The equation of state of the Hubbard model with exchange on the staggered dimer ladder

Spin-½ electrons move on an infinite one-dimensional lattice with sites A, B, C and D in each cell. Each cell's bonds, with the far end's cell offset in brackets, are of three types:
  α (strong legs): A–B, D–C(1), with t = 1, J = 2
  β (weak legs): C–D, B–A(1), with t = 0.8, J = 1.28
  γ (rungs): A–C, B–D, with t = 0.25, J = 0.12
Each site has three bonds.

  H = Σ_bonds [−t T_ij + J S_i·S_j] + Σ_sites U d_i,

with T_ij = Σ_σ (c†_iσ c_jσ + h.c.), n_i = n_i↑ + n_i↓, d_i = n_i↑ n_i↓ and S_i the spin at i. Here U = 6. Let e(n) be the ground-state energy per site at n electrons per site. What do bounds on it prove about the chemical potential, the charge gap at n = 3/4 and phase separation?

Bounds are rounded outwards (lower ones down, upper ones up), and the lines' intercepts down. Percentages come from the printed numbers.

Lower bounds come from Anderson's argument. In a symmetry-averaged state equivalent terms have equal means, so one cell of H − μ Σ n_i has the same mean as any cluster operator h with the same total coefficient for each type of term. That mean is at least the lowest level of h over all particle numbers. All sites are equivalent. The coefficients are optimized on the sites A0 B0 D0 A1, and then on A0 B0 D0 A1 B1 C1 D1 C2, there with T_ij and S_i·S_j allowed on further pairs, in 6 s a point. Sites are named by position, so B1 is site B of cell 1. Upper bounds are from matrix-product states of bond dimension up to 56. The gap between the two is given relative to the energy that the upper bound gains over uncorrelated sites, filled at random so as to minimize just the on-site terms.

At n = 3/4, with sites numbered from 1 as listed, the coefficients on four sites, at μ = −0.15, round to
  h = −2 T_12 − 1.6 T_24 − 0.5 T_23 + 4 S_1·S_2 + 2.56 S_2·S_4 + 0.24 S_2·S_3 + 7.42 d_1 + 11.2 d_2 − 0.05 d_3 + 5.43 d_4 + 1.3 n_2 + 0.02 n_3 − 0.72 n_4.
With 0, 1, 2, … electrons the lowest levels are about 0.00, −2.25, −4.623, −4.627, −4.636, −4.48, 0.67, 11.73, 25.20. The proved minimum gives e ≥ [−4.6360 − 0.15 × 3]/4 ≥ −1.272. A separate certificate, not shown, has less rounded coefficients, and its own minimum over all particle numbers gives −1.270.

The table's other lower bounds, including all those on 8 sites, come from separate certificates that are not shown. Unless stated otherwise, what follows uses the better lower bound in each row. Each certificate holds at every density, as a line of slope μ below e(n).
n | lower bound, 4 sites | lower bound, 8 sites | upper bound | uncorrelated sites | gap | the better bound's line
1/8 | −0.260 | −0.258 | −0.250 | 0 | 3.2% | −0.001 − 2.063n
1/4 | −0.519 | −0.516 | −0.466 | 0 | 11% | −0.012 − 2.018n
1/2 | −1.037 | −0.920 | −0.812 | 0 | 13% | −0.17 − 1.501n
5/8 | −1.214 | −1.040 | −0.929 | 0 | 12% | −0.573 − 0.748n
3/4 | −1.270 | −1.114 | −1.012 | 0 | 10% | −0.791 − 0.431n
1 | −1.183 | −1.163 | −1.087 | 0 | 7.0% | −4.163 + 3n
5/4 | 0.230 | 0.386 | 0.488 | 1.500 | 10% | −7.653 + 6.431n
Exactly, e(0) = 0 and e(2) = 6.

Since e is convex, its slopes on either side of n lie between those of any chords to a lower and a higher density. The best chords give:
  n = 1/8: μ ≥ (−0.258 − 0)/0.125 ≥ −2.07 and μ ≤ (−0.466 + 0.258)/0.125 ≤ −1.66
  n = 1/4: μ ≥ (−0.516 − 0)/0.25 ≥ −2.07 and μ ≤ (−0.812 + 0.516)/0.25 ≤ −1.18
  n = 1/2: μ ≥ (−0.920 + 0.250)/0.375 ≥ −1.79 and μ ≤ (−1.012 + 0.920)/0.25 ≤ −0.36
  n = 5/8: μ ≥ (−1.040 + 0.466)/0.375 ≥ −1.54 and μ ≤ (−1.087 + 1.040)/0.375 ≤ −0.12
  n = 3/4: μ ≥ (−1.114 + 0.812)/0.25 ≥ −1.21 and μ ≤ (−1.087 + 1.114)/0.25 ≤ 0.11
  n = 1: μ ≥ (−1.163 + 1.012)/0.25 ≥ −0.61 and μ ≤ (0.488 + 1.163)/0.25 ≤ 6.61
  n = 5/4: μ ≥ (0.386 + 1.087)/0.25 ≥ 5.89 and μ ≤ (6 − 0.386)/0.75 ≤ 7.49
The charge gap at n = 3/4, the jump of the slope, is at most 0.11 + 1.21 = 1.32. Chords cannot show that it is positive.

If two densities coexist, e is linear between them. That rules out these pairs, and any that enclose them:
  0 and 1/2: mixed with weights 3/4 and 1/4, they have energy at least −0.230, but e(1/8) ≤ −0.250;
  1/8 and 5/8: mixed with weights 3/4 and 1/4, they have energy at least −0.454, but e(1/4) ≤ −0.466;
  1/4 and 1: mixed with weights 1/2 and 1/2, they have energy at least −0.840, but e(5/8) ≤ −0.929;
  3/4 and 5/4: mixed with weights 1/2 and 1/2, they have energy at least −0.364, but e(1) ≤ −1.087;
  1 and 2: mixed with weights 3/4 and 1/4, they have energy at least 0.627, but e(5/4) ≤ 0.488.

At a given μ the density minimizes e − μn. A line a + sn and a trial value Φ of e − μn then require a + (s − μ)n ≤ Φ.
  At μ = −0.5 the state with n = 3/4 reaches −0.637, so n ≥ (−0.637 + 0.170)/(−1.501 + 0.5) ≥ 0.46 and n ≤ (−0.637 + 4.163)/(3 + 0.5) ≤ 1.01.
  At μ = 1.5 the state with n = 1 reaches −2.587, so n ≥ (−2.587 + 0.791)/(−0.431 − 1.5) ≥ 0.93 and n ≤ (−2.587 + 7.653)/(6.431 − 1.5) ≤ 1.03.
  At μ = 3 the state with n = 1 reaches −4.087, so n ≥ (−4.087 + 0.791)/(−0.431 − 3) ≥ 0.96 and n ≤ (−4.087 + 7.653)/(6.431 − 3) ≤ 1.04.
  At μ = 4.5 the state with n = 1 reaches −5.587, so n ≥ (−5.587 + 0.791)/(−0.431 − 4.5) ≥ 0.97 and n ≤ (−5.587 + 7.653)/(6.431 − 4.5) ≤ 1.07.